Casimir bounds for Cr₉ as a 9-site fragment of the kagome lattice

All 9 sites are Cr³⁺ (s = 3/2). H = Σ J Sᵢ·Sⱼ over 11 bonds (model values, cm⁻¹):
J = 12 on 3–4, 4–5, 7–9
J = 6 on 1–5, 2–3, 2–6, 3–6, 4–7, 5–7, 7–8, 8–9
Bound E₀, the lowest of its 262,144 energies, by splitting H into solvable pieces.

Bounds are rounded outwards (lower ones down, upper ones up). Gaps, the slack and its shares come from the printed numbers.

If H is a sum of pieces, E₀ is at least the sum of their lowest eigenvalues. S(A) sums the spins on the sites A, so S(A)² = Σ s(s+1) + 2Σ Sᵢ·Sⱼ. Two such spins of sizes a and b, coupled to c (written a ⊗ b → c), have S(A)·S(B) = [c(c+1) − a(a+1) − b(b+1)]/2. Images are under (2 6).

Minimizing each bond, E₀ ≥ −8×6×(3/2)×(3/2 + 1) − 3×12×(3/2)×(3/2 + 1) = −315. That would need S₇·S(4,5,8,9) = −4×3.75 = −15, below its minimum −10.5.

A star is a site with some of its neighbours. A linear program shares the couplings among stars:
  6 S₃·S(2,4,6) ≥ −6×(3/2)×(9/2 + 1) = −49.5
  6 S₅·S(1,4,7) ≥ −6×(3/2)×(9/2 + 1) = −49.5
  6 S₇·S(4,8,9) ≥ −6×(3/2)×(9/2 + 1) = −49.5
  6 S₄·S(3,5) ≥ −6×(3/2)×(3 + 1) = −36
  6 S₉·S(7,8) ≥ −6×(3/2)×(3 + 1) = −36
  6 S₂·S₆ ≥ −6×(3/2)×(3/2 + 1) = −22.5
Pairs in several pieces get their full J: 2×6 = 12 on 3–4, 4–5, 7–9. So E₀ ≥ −49.5 − 49.5 − 49.5 − 36 − 36 − 22.5 = −243. No weights do better: ⟨Sᵢ·Sⱼ⟩ = −3.75 on 1–5, 2–6, 3–4; −2.25 on 2–3, 3–6, 4–5, 4–7, 5–7; −3 on 7–8, 7–9, 8–9 obeys all such inequalities at this energy. But it makes S(7,8,9)² = 11.25 + 2×(−3×3) = −6.75, below its minimum 0.75.

Adding triangles:
  3 S(2,3,6)² ≥ 3×(1/2)×(3/2) = 2.25
  3 S(4,5,7)² ≥ 3×(1/2)×(3/2) = 2.25
  6 S₅·S(1,4) ≥ −6×(3/2)×(3 + 1) = −36
  3 S(7,8,9)² ≥ 3×(1/2)×(3/2) = 2.25
  12 S₃·S₄ ≥ −12×(3/2)×(3/2 + 1) = −45
  6 S₇·S₉ ≥ −6×(3/2)×(3/2 + 1) = −22.5
Pairs in several pieces get their full J: 2×6 = 12 on 4–5, 7–9. Subtract the squares' s(s+1) terms, 27×3.75 = 101.25. So E₀ ≥ 2.25 + 2.25 − 36 + 2.25 − 45 − 22.5 − 101.25 = −198.

S(A)², S(B)² and S(A)·S(B) commute, so mixed pieces are solvable too, bonded or not:
  6 S₃·S(2,4,6) + 1.3 S(2,4,6)² is least at 3/2 ⊗ 5/2 → 1: 6×(−5.25) + 1.3×8.75 = −20.125
  4 S₄·S(3,5,7) + 0.7 S(3,5,7)² is least at 3/2 ⊗ 7/2 → 2: 4×(−6.75) + 0.7×15.75 = −15.975
  3.6 S₅·S(1,4,7) + 0.6 S(1,4,7)² is least at 3/2 ⊗ 9/2 → 3: 3.6×(−8.25) + 0.6×24.75 = −14.85
  −1.2 S₁·S(4,7) + 0.4 S(4,7)² is least at 3/2 ⊗ 2 → 7/2: −1.2×3 + 0.4×6 = −1.2
  −1.4 S₃·S(5,7) + 0.5 S(5,7)² is least at 3/2 ⊗ 2 → 7/2: −1.4×3 + 0.5×6 = −1.2
  −2.6 S₄·S(2,6) + 1.7 S(2,6)² is least at 3/2 ⊗ 1 → 5/2: −2.6×1.5 + 1.7×2 = −0.5
  2 S₄·S(3,5) ≥ −2×(3/2)×(3 + 1) = −12
  2.4 S₅·S(1,4) ≥ −2.4×(3/2)×(3 + 1) = −14.4
  6 S₈·S(7,9) + 6 S(7,9)² is least at 3/2 ⊗ 1 → 1/2: 6×(−2.5) + 6×2 = −3
Pairs in several pieces get their full J: 1.2 − 1.2 = 0 on 1–4, 1–7; 3.6 + 2.4 = 6 on 1–5; 2.6 − 2.6 = 0 on 2–4; 3.4 + 2.6 = 6 on 2–6; 6 + 4 + 2 = 12 on 3–4; 1.4 − 1.4 = 0 on 3–5, 3–7; 4 + 3.6 + 2.4 + 2 = 12 on 4–5; 4 + 1.2 + 0.8 = 6 on 4–7; 3.6 + 1.4 + 1 = 6 on 5–7. Subtract the squares' s(s+1) terms, 25×3.75 = 93.75. So E₀ ≥ −20.125 − 15.975 − 14.85 − 1.2 − 1.2 − 0.5 − 12 − 14.4 − 3 − 93.75 = −177.

Any state's mean energy bounds E₀ from above. A collinear state with 3, 5, 7 down frustrates 2–6, 5–7, 8–9 and gives −3×27 − 5×13.5 + 3×13.5 = −108. In a coupled state Sᵢ acts as gᵢS(A) (projection theorem), with g = 1 at first. Joining A to B adds the energy K times the product S(A)·S(B), where K = Σ J gᵢgⱼ over the bonds between them:
  Align S(3,5) to 3: g = 1/2.
  S₂ with S₆, 3/2 ⊗ 3/2 → 1: product (2 − 3.75 − 3.75)/2 = −2.75, K = 6, energy −16.5; g scales by 1/2 and 1/2.
  S(3,5) with S₄, 3 ⊗ 3/2 → 3/2: product (3.75 − 12 − 3.75)/2 = −6, K = 2×12×(1/2) = 12, energy −72; g scales by (12 − 6)/3.75 = 8/5 and −3/5.
  S₇ with S₉, 3/2 ⊗ 3/2 → 1: product (2 − 3.75 − 3.75)/2 = −2.75, K = 12, energy −33; g scales by 1/2 and 1/2.
  S₁ with S(2,6), 3/2 ⊗ 1 → 5/2: product (8.75 − 3.75 − 2)/2 = 1.5, K = 0, energy 0; g scales by (3.75 + 1.5)/8.75 = 3/5 and 2/5.
  S(7,9) with S₈, 1 ⊗ 3/2 → 1/2: product (0.75 − 2 − 3.75)/2 = −2.5, K = 2×6×(1/2) = 6, energy −15; g scales by (2 − 2.5)/0.75 = −2/3 and 5/3.
  S(1,2,6) with S(3,4,5), 5/2 ⊗ 3/2 → 1: product (2 − 8.75 − 3.75)/2 = −5.25, K = 6×(3/5)×(4/5) + 2×6×(1/5)×(4/5) = 4.8, energy −25.2; g scales by (8.75 − 5.25)/2 = 7/4 and −3/4.
  S(1…6) with S(7,8,9), 1 ⊗ 1/2 → 1/2: product (0.75 − 2 − 0.75)/2 = −1, K = 6×(−1/3)×(9/20) + 6×(−3/5)×(−1/3) = 0.3, energy −0.3.
So E₀ ≤ −16.5 − 72 − 33 − 15 − 25.2 − 0.3 = −162, with S = 1/2.

method | certified E₀ | relative gap to −167.01
11 bonds | ≥ −315.00 | 89%
+ 27 stars | ≥ −243.00 | 46%
+ 3 triangles | ≥ −198.00 | 19%
9 pieces as above | ≥ −177.00 | 6.0%
SDP, ⟨O†O⟩ ≥ 0 for O linear in the spins (29 moments, <0.1 s) | ≥ −202.51 | 21%
SDP, O quadratic (492 moments, 0.2 s) | ≥ −169.94 | 1.8%
collinear | ≤ −108.00 | 35%
coupled | ≤ −162.00 | 3.0%
matrix-product state (34 multiplets kept, S = 1/2, 0.8 s) | ≤ −167.01 | 0

Uncertified ⟨Sᵢ·Sⱼ⟩, averaged over images, in the matrix-product state (coupled state in brackets): −2.92 (−2.52) on 1–5, −1.01 (−0.84) on 2–3, −2.75 (−2.75) on 2–6, −3.03 (−3.00) on 3–4, −2.67 (−3.00) on 4–5, 0.01 (0.15) on 4–7, −0.89 (−0.20) on 5–7, −1.16 (−1.25) on 7–8, −2.74 (−2.75) on 7–9, −1.26 (−1.25) on 8–9. The last split's slack, −167.01 + 177 = 9.99, divides among its pieces by how far their means in that state (from unrounded correlations) exceed their minima:
piece | mean | minimum | share with images
4 S₄·S(3,5,7) + 0.7 S(3,5,7)² | −13.37 | −15.975 | 26%
3.6 S₅·S(1,4,7) + 0.6 S(1,4,7)² | −13.25 | −14.85 | 16%
−1.4 S₃·S(5,7) + 0.5 S(5,7)² | 0.14 | −1.2 | 13%
2.4 S₅·S(1,4) | −13.40 | −14.4 | 10%
−1.2 S₁·S(4,7) + 0.4 S(4,7)² | −0.28 | −1.2 | 9%
6 S₃·S(2,4,6) + 1.3 S(2,4,6)² | −19.22 | −20.125 | 9%
6 S₈·S(7,9) + 6 S(7,9)² | −2.34 | −3 | 7%
2 S₄·S(3,5) | −11.38 | −12 | 6%
−2.6 S₄·S(2,6) + 1.7 S(2,6)² | −0.17 | −0.5 | 3%
Rounding makes the shares total 99%.